6 + 8 unequal charges on the sphere S³ with the Coulomb repulsion 1/r

14 classical particles lie on the unit sphere in ℝ⁴: 6 of kind A with charge q = 1 and 8 of kind B with charge q = 3. A pair at chord distance r has the energy qq′ times 1/r. Enclose the lowest total energy E₀.

Bounds are rounded outwards (lower ones down, upper ones up). Unless stated otherwise, gaps come from the printed bounds, and shares of the gap are rounded so that they add up.

With t = x·y = 1 − r²/2, two unit charges have f(t) = 1/(2 − 2t)^(1/2). The zonal polynomials of S³ are P₁ = t, P₂ = (4t² − 1)/3, P₃ = 2t³ − t, P₄ = (16t⁴ − 12t² + 1)/5, … By the addition theorem, Σ_ij z_i z_j P_k(t_ij) ≥ 0 for any weights z.

First take z = q. Then any h = Σ c_k P_k ≤ f with c₁, c₂, … ≥ 0 gives E₀ ≥ [900c₀ − 78h(1)]/2, as Σq = 30 and Σq² = 78. That is the Delsarte–Yudin problem for M = 150/13 ≈ 11.538 equal particles. If their low multipoles vanished, a particle's partners would have Σ t^j = M⟨t^j⟩ − 1, with the uniform average ⟨t^j⟩, that is −1, 1.8846, −1, 0.4423, … The best h of degree m touches f at the nodes t of their Gauss or Radau rule, with weights w, and proves 39 Σ w f. The table uses the unrounded t and w.
m | t (w) | f(t) | lower bound
1 | −0.095 (10.54) | 0.6758 | 277.7
2 | −1 (1.81), 0.093 (8.73) | 0.5000, 0.7424 | 288.00
3 | −0.663 (3.63), 0.204 (6.9) | 0.5483, 0.7926 | 291.13

A single h touches f at the same t for all pairs, whatever their charges. Instead give pairs of the kinds a and b their own h_ab = c_ab + Σ G_k[a, b] P_k ≤ f. If the matrices G_k are positive semidefinite, each multipole term T_k = ½ Σ_ij q_i q_j G_k[a_i, a_j] P_k(t_ij) is nonnegative, and E is a constant plus Σ_pairs qq′(f − h_ab) + Σ T_k. A certificate of degree 3, checked in interval arithmetic, is
h_AA = 0.78834 + 0.5128 P₁ + 0.3187 P₂ + 0.1807 P₃
h_AB = 0.78269 + 0.459 P₁ + 0.2445 P₂ + 0.0943 P₃
h_BB = 0.76912 + 0.4109 P₁ + 0.1876 P₂ + 0.0493 P₃
The G_k pass an exact positivity test, with determinants 2.9×10⁻⁵, 7.9×10⁻⁶, 1.6×10⁻⁵. The constant is qq′c_ab for each pair, less ½q² Σ_k G_k[a, a] for each particle:
E₀ ≥ 15 × 0.78834 + 144 × 0.78269 + 252 × 0.76912 − 3 × 1.0122 − 36 × 0.6478 = 291.9933.

Semidefinite programs give the best certificates. The middle columns are the dual optimum's nearest shell with at least 0.05 partners, as t (partners), and are uncertified.
degree | A around A | A around B | B around B | lower bound | seconds
1 | 0.02 (5) | −0.051 (6) | −0.127 (7) | 277.9 | 0.04
2 | 0.277 (4.88) | 0.165 (4.63) | 0.036 (6.01) | 288.36 | 0.07
3 | 0.523 (2.55) | 0.322 (3.56) | 0.104 (5.11) | 292.002 | 0.09
4 | 0.536 (2.26) | 0.33 (3.55) | 0.101 (5.12) | 292.070 | 0.1
7 | 0.515 (2.17) | 0.333 (3.59) | 0.104 (5.06) | 292.085 | 0.2
14 | 0.515 (2.17) | 0.333 (3.58) | 0.104 (5.06) | 292.085 | 0.4

The best of 800 numerical descents has its nearest pairs in these ranges (up to four in a row).
pairs | t (partners) | energy of all such pairs
A around A | 0.56 (0.67), 0.5 (0.67), −0.07 to −0.09 (0.67), −0.21 (0.67) | 10.8436
A around B | 0.46 to 0.21 (3.75), 0.04 (0.13), −0.55 to −0.61 (1.25), −0.7 to −0.78 (0.88) | 108.6810
B around B | 0.15 to 0.12 (3.5), 0.05 (1), −0.03 (0.25), −0.3 (0.25) | 172.8545
So 292.085 ≤ E₀ ≤ 292.380. Relative to the correlation energy (the 56.49 saved over random positions), the gap is 2.2% with a single h of degree 3, and with matrices 26% at degree 1, 7.1% at 2, 0.67% at 3, 0.55% at 4, 0.52% at 7 and 0.52% at 14.

From unrounded values, the last gap comes from f − h on AB pairs (31%), T₄ (22%), f − h on BB pairs (15%), T₃ (10%) and other terms, each no larger (22% in all). In the degree-14 certificate, the top eigenvectors of G₁, G₂, …, times the charges, weight a B 2.64, 2.16, 1.45, 0.45, −0.49 times as much as an A, against the charge ratio 3.